Moment hierarchy for the spin-1/2 Heisenberg model on a 3/8-depleted simple cubic lattice, J = (1, −1)

Spins 1/2 sit on an infinite simple cubic lattice with 3/8 of its sites removed. Its 3D cell has five sites (A, B1, B2, C1, C2), and B1(0,−1,0) is B1 shifted by (0,−1,0) cells. Each cell's eight bonds form two symmetry classes:
class 1, J₁ = 1: A–B1, A–B1(0,−1,0), A–B2, A–B2(0,0,1) (making sheets)
class 2, J₂ = −1: B1–C1, B1–C2, B2–C1(−1,0,−1), B2–C2(1,−1,0) (making chains)
H = Σ J Sᵢ·Sⱼ counts each bond once, with ħ = 1. Bound the ground-state energy per site, e.

Bounds and proved ranges are rounded outwards (lower ends down, upper ends up), and a tiny safety margin can shift even round values. Gaps and percentages come from the printed numbers.

Let c₁, c₂ be the means of ⟨S·S⟩ over each class. Then e = 0.8 c₁ − 0.8 c₂. Squares give a first bound. Their four-spin terms cancel by S×S = iS, and an unbonded pair is given its extreme S·S.
Let S be A's spin, and L₁ the sum over B1, B1(0,−1,0), B2, B2(0,0,1). For U = −3S − 0.5 L₁ + iS×L₁ and V = 1.5 + S·L₁,
  0 ≤ U†·U + V² = 9 + 10S·L₁ + L₁².
On average S·L₁ = 4c₁ and L₁² ≤ 6, so 40c₁ ≥ −15.
Multiplying by 0.02 gives e ≥ −0.3 + R, with the remainder R = −0.8 c₂. Since c₂ ≤ 1/4, R ≥ −0.2. So e ≥ −0.5000.

Any state bounds e from above. These repeat a unit along the given cell vectors, perhaps with commuting or disjoint gates on top, so that interval arithmetic can evaluate them on the infinite lattice.
optimized unit | repeated by | e ≤
five unentangled spins | (1,0,0) (0,1,0) (0,0,1) | −0.4 + 10⁻⁶
five spins with 8 commuting gates exp(−iθSᶻSᶻ), one a bond, in local axes | (1,0,0) (0,1,0) (0,0,1) | −0.4576
one 15-site cluster | (1,0,0) (1,−1,1) (0,1,2) | −0.4427
one 15-site cluster joined by three 4-site gates | (1,0,0) (1,−1,1) (0,1,2) | −0.4620

The matrix ⟨P†Q⟩ over any list of operators is positive semidefinite in every state. A ground state averaged over symmetries keeps its energy, so entries can be equated under translations and 16 point operations, and many vanish or coincide by spin symmetries and time reversal. Optimizing over the remaining entries, or moments, is a semidefinite program, whose dual certificate is verified in interval arithmetic. Lists are centred on A, B1 and C1, with 1 included, and reach is the sum of an operator's sites' distances from the centre, in bonds. For example, with A, B1, B2 as sites 0 to 2, the matrix's real part, summed over components, includes
P \ Q | S₀ | S₁ | S₂ | iS₀×S₁ | iS₀×S₂
S₀ | 3/4 | c₁ | c₁ | −c₁ | −c₁
S₁ | c₁ | 3/4 | ⟨S₁·S₂⟩ | c₁ | 0
S₂ | c₁ | ⟨S₁·S₂⟩ | 3/4 | 0 | c₁
iS₀×S₁ | −c₁ | c₁ | 0 | 3/8 − (1/2)c₁ | (1/2)⟨S₁·S₂⟩
iS₀×S₂ | −c₁ | 0 | c₁ | (1/2)⟨S₁·S₂⟩ | 3/8 − (1/2)c₁

rung | operators added (how many at each centre) | moments | e ≥ | relative gap to −0.4620 | uncertified c₁, c₂ | seconds
1 | Sᵢ to reach 1 (5+5+3) | 8 | −1.2001 | 160% | −0.75, 0.75 | <0.1
2 | Sᵢ to reach 4 (85+71+61) | 163 | −1.2001 | 160% | −0.75, 0.75 | 0.1
3 | Sᵢ·Sⱼ on bonds to reach 5 (36+36+22) | 255 | −0.6001 | 30% | −0.50, 0.25 | 0.2
4 | Sᵢ×Sⱼ on bonds to reach 5 (36+36+22) | 439 | −0.4898 | 6.0% | −0.37, 0.24 | 0.4
5 | rank-2 SᵢSⱼ on bonds to reach 5 (36+36+22) | 439 | −0.4898 | 6.0% | −0.37, 0.24 | 0.5
6 | products of spins two steps apart to reach 2 (54+42+21) | 766 | −0.4744 | 2.7% | −0.36, 0.23 | 0.9
7 | three-spin products to reach 3 (72+56+28) | 1241 | −0.4682 | 1.3% | −0.35, 0.23 | 3
8 | Sᵢ·Sⱼ on bonds to reach 7 (96+80+64); Sᵢ×Sⱼ on bonds to reach 9 (164+172+130); rank-2 SᵢSⱼ on bonds to reach 7 (96+80+64); products of spins two steps apart to reach 4 (150+132+81); three-spin products to reach 5 (120+80+52) | 4461 | −0.4670 | 1.1% | −0.35, 0.23 | 46
Rank 2 is the symmetric traceless part of the tensor product, and pairs two steps apart get all three products. Three-spin products live on connected triples, as Sᵢ(Sⱼ·Sₖ) and Sᵢ·(Sⱼ×Sₖ). The levels of a four-arm star require 4c₁ ≥ −1.5, but rungs 1, 2 and 3 have −3.00, −3.00 and −2.00. Rung 4 has −1.48.

Starting from rung 7's −0.4682, each group of operators is either dropped or extended by one shell, and the extensions' gains were used to choose rung 8:
operators | e ≥ if dropped | next reach (how many) | moments | e ≥ if extended
Sᵢ | −0.4701 | 5 (137+147+111) | 1779 | −0.4682
Sᵢ·Sⱼ on bonds | −0.4683 | 7 (96+80+64) | 1494 | −0.4682
Sᵢ×Sⱼ on bonds | −0.4710 | 7 (96+80+64) | 1736 | −0.4679
rank-2 SᵢSⱼ on bonds | −0.4682 | 7 (96+80+64) | 1989 | −0.4682
products of spins two steps apart | −0.4692 | 4 (150+132+81) | 2061 | −0.4675
three-spin products | −0.4744 | 5 (120+80+52) | 1839 | −0.4679
Dropping three-spin products costs most, 0.0062 or 100% of that rung's gap. Of the extensions that were run, that of products of spins two steps apart gains most, 0.0007 or 11% of that rung's gap. Adding Sᵢ·Sⱼ on bonds gained 0.6 at first, but only 0.0001 of that is lost by dropping them now.

Rung 8 raises the −0.5000 worked out above to −0.4670, with a separate certificate that isn't printed. So −0.4670 ≤ e ≤ −0.4620, which is 0.0620 to 0.0670 below the unentangled state's −0.4. Quantum Monte Carlo on 1080 sites at temperature 1/40 gives an uncertified −0.4638 ± 0.0001, 64% of the way from the lower bound to the upper. Minimizing and maximizing a mean under rung 7 and e ≤ −0.4620 bounds it too.
symmetry-averaged mean | rung 8, uncertified | best trial state | proved range
c₁ | −0.351 | −0.346 | −0.362 to −0.333
c₂ | 0.233 | 0.231 | 0.216 to 0.244
S·S on A–C1 (2 steps) | −0.224 | not run | −0.258 to −0.177
S·S on A–A(0,1,0) (2 steps) | 0.189 | not run | 0.122 to 0.230
S·S on A–B1(−1,0,0) (3 steps) | −0.187 | not run | −0.254 to −0.074
S·S on A–B1(0,0,1) (3 steps) | −0.194 | not run | −0.255 to −0.099
S·S on A–A(1,0,0) (4 steps) | 0.165 | not run | not run

At other values of the spin S, rung 7 and a state with commuting gates, its repeating unit and angles chosen afresh for each row, give these bounds, beside the rung's uncertified means, all divided by S²:
S | e/S² ≥ | e/S² ≤ | relative gap | c₁ | c₂ | S·S on A–C1
1 | −1.7282 | −1.7072 | 1.2% | −1.19 | 0.97 | −0.95
3/2 | −1.6832 | −1.6698 | 0.80% | −1.13 | 0.98 | −0.97
2 | −1.6615 | −1.6517 | 0.59% | −1.09 | 0.98 | −0.98
5/2 | −1.6488 | −1.6411 | 0.47% | −1.07 | 0.99 | −0.98
3 | −1.6404 | −1.6341 | 0.39% | −1.06 | 0.99 | −0.99